Ground-state bootstrap of two planar rotors with chiral coupling

The angles φⱼ have period 2π, and nⱼ = −i ∂/∂φⱼ has no cut-off. H = n₁² + n₂² + V, with
  V = −cos φ₁ − cos φ₂ + 3 sin(φ₁ − φ₂).
Bound the ground energy E₀ on both sides.

Bounds, including derived ones, are rounded outwards (lower ones down, upper ones up). Gaps and growth factors come from the printed numbers.

The ground state is invariant under (φ₁, φ₂) → (−φ₂, −φ₁). For an angle θ, write i[H, θ] = 2κm with [θ, m] = i, and V′ = i[m, V]. The stationarity of m sin tθ is the recursion 2κt⟨m cos tθ m⟩ = ⟨V′ sin tθ⟩ − ½κt³⟨cos tθ⟩. For instance, at t = 1:
  θ = φ₁: κ = 1, m = n₁, V′ = sin φ₁ + 3 cos(φ₁ − φ₂)
    ⟨m cos θ m⟩ = 0.25 − 0.25⟨cos φ₁⟩ + 0.75⟨sin φ₂⟩ − 0.25⟨cos 2φ₁⟩ + 0.75⟨sin(2φ₁ − φ₂)⟩
  θ = φ₁ − φ₂: κ = 2, m = 0.5n₁ − 0.5n₂, V′ = 0.5 sin φ₁ − 0.5 sin φ₂ + 3 cos(φ₁ − φ₂)
    ⟨m cos θ m⟩ = (⟨cos φ₁⟩ + ⟨cos φ₂⟩ − 4⟨cos(φ₁ − φ₂)⟩ − ⟨cos(2φ₁ − φ₂)⟩ − ⟨cos(φ₁ − 2φ₂)⟩ + 6⟨sin(2φ₁ − 2φ₂)⟩)/16

For a real periodic F, H is the local energy ε = (H exp F)/exp F plus a positive form in the operators ∂ⱼ − ∂ⱼF. Take
  F = 0.3 cos φ₁ + 0.3 cos φ₂ − 0.7 sin(φ₁ − φ₂)
  ∂₁F = −0.3 sin φ₁ − 0.7 cos(φ₁ − φ₂)
  ∂₂F = −0.3 sin φ₂ + 0.7 cos(φ₁ − φ₂)
  ε = −0.58 − 0.7 cos φ₁ + 0.21 sin φ₁ − 0.7 cos φ₂ − 0.21 sin φ₂ + 0.045 cos 2φ₁ + 1.6 sin(φ₁ − φ₂) + 0.045 cos 2φ₂ − 0.21 sin(2φ₁ − φ₂) − 0.21 sin(φ₁ − 2φ₂) − 0.49 cos(2φ₁ − 2φ₂)
A sum of squares proves ε ≥ −2.87, so E₀ ≥ −2.87. With more harmonics,
  F = 0.45 cos φ₁ − 0.18 sin φ₁ + 0.51 cos φ₂ + 0.2 sin φ₂ − 0.74 sin(φ₁ − φ₂) + 0.02 sin(φ₁ − 2φ₂) + 0.03 cos(2φ₁ − 2φ₂)
  ε = −0.8197 − 0.698 cos φ₁ + 0.201 sin φ₁ − 0.5788 cos φ₂ − 0.133 sin φ₂ + 0.08505 cos 2φ₁ − 0.081 sin 2φ₁ + 0.008 cos(φ₁ − φ₂) + 1.4108 sin(φ₁ − φ₂) + 0.11365 cos 2φ₂ + 0.111 sin 2φ₂ − 0.1638 cos(2φ₁ − φ₂) − 0.345 sin(2φ₁ − φ₂) − 0.175 cos(φ₁ − 2φ₂) − 0.2882 sin(φ₁ − 2φ₂) − 0.304 cos(2φ₁ − 2φ₂) + 0.009 sin(2φ₁ − 2φ₂) + 0.008 cos(φ₁ − 3φ₂) + 0.0204 sin(φ₁ − 3φ₂) + 0.027 cos(3φ₁ − 2φ₂) − 0.0108 sin(3φ₁ − 2φ₂) + 0.075 cos(2φ₁ − 3φ₂) − 0.012 sin(2φ₁ − 3φ₂) − 0.0888 sin(3φ₁ − 3φ₂) − 0.001 cos(2φ₁ − 4φ₂) + 0.0036 sin(3φ₁ − 4φ₂) + 0.0036 cos(4φ₁ − 4φ₂)
Now ε ≥ −2.44, so E₀ ≥ −2.44.

At level L, an operator O combines products of up to L of V's exponentials, and of up to L − 1 with one nⱼ. Every state has ⟨O†O⟩ ≥ 0, and the ground state is stationary and has ⟨O†[H, O]⟩ ≥ 0 too. The least and greatest ⟨H⟩ that they allow bound E₀, by exactly checked semidefinite duals. The gap is from the lower bound to the best trial energy, relative to the energy gained from V, −E₀ ≈ 2.23.

L | operators | lower, from ⟨O†O⟩ alone | lower | upper | gap | seconds
1 | 9 | −2.48 | −2.43 | none | 0.090 | 0.07
2 | 33 | −2.251 | −2.2340 | −1.74 | 0.0018 | 0.3
3 | 75 | −2.2336 | −2.229988 | −2.163 | 9.0×10⁻⁶ | 3

Trial states give E₀ ≤ −2.00 (a product state) and E₀ ≤ −2.229968 (all |nⱼ| ≤ 15). With constraints left out at level 2:

restriction | lower | distance from the best trial energy grows by
no exponential multiplies an nⱼ | −2.283 | ×13
only multiples of one term's angle | −2.2371 | ×1.8
⟨O†[H, O]⟩ ≥ 0 only at level 1, stationarity kept | −2.248 | ×4.5
no product of two exponentials | −2.254 | ×6.0
no new operator uses φ₁ or φ₂ | −2.290 | ×15

The constraints bound other means too. The last two columns are uncertified.

mean of | certified at level 2, with ⟨H⟩ ≤ the trial energy | an optimum of ⟨O†O⟩ ≥ 0 at level 1 | product state
sin(φ₁ − φ₂) | [−0.7101, −0.7007] | −0.71 | −0.62
cos φ₁ | [0.560, 0.572] | 0.56 | 0.63
n₁² | [0.499, 0.521] | 0.40 | 0.55
n₁n₂ | [−0.260, −0.245] | −0.20 | 0 within 10⁻⁴
cos(φ₁ − φ₂) | [0.1475, 0.1515] | 0.15 | 0.16

O = −0.9 cos φ₁ − sin φ₁ + 0.9 cos φ₂ − sin φ₂ has zero mean, ⟨O[H, O]⟩ ≤ 2.325 and ⟨O²⟩ ≥ 1.882, so E₁ − E₀ ≤ 1.236 (diagonalization gives 1.057). Second-order perturbation theory gives −3.25, which is provably too low. The harmonic approximation min V + ½Σω, with min V ≈ −4.489 and ω ≈ 1.25, 3.65, gives −2.039, which is provably too high.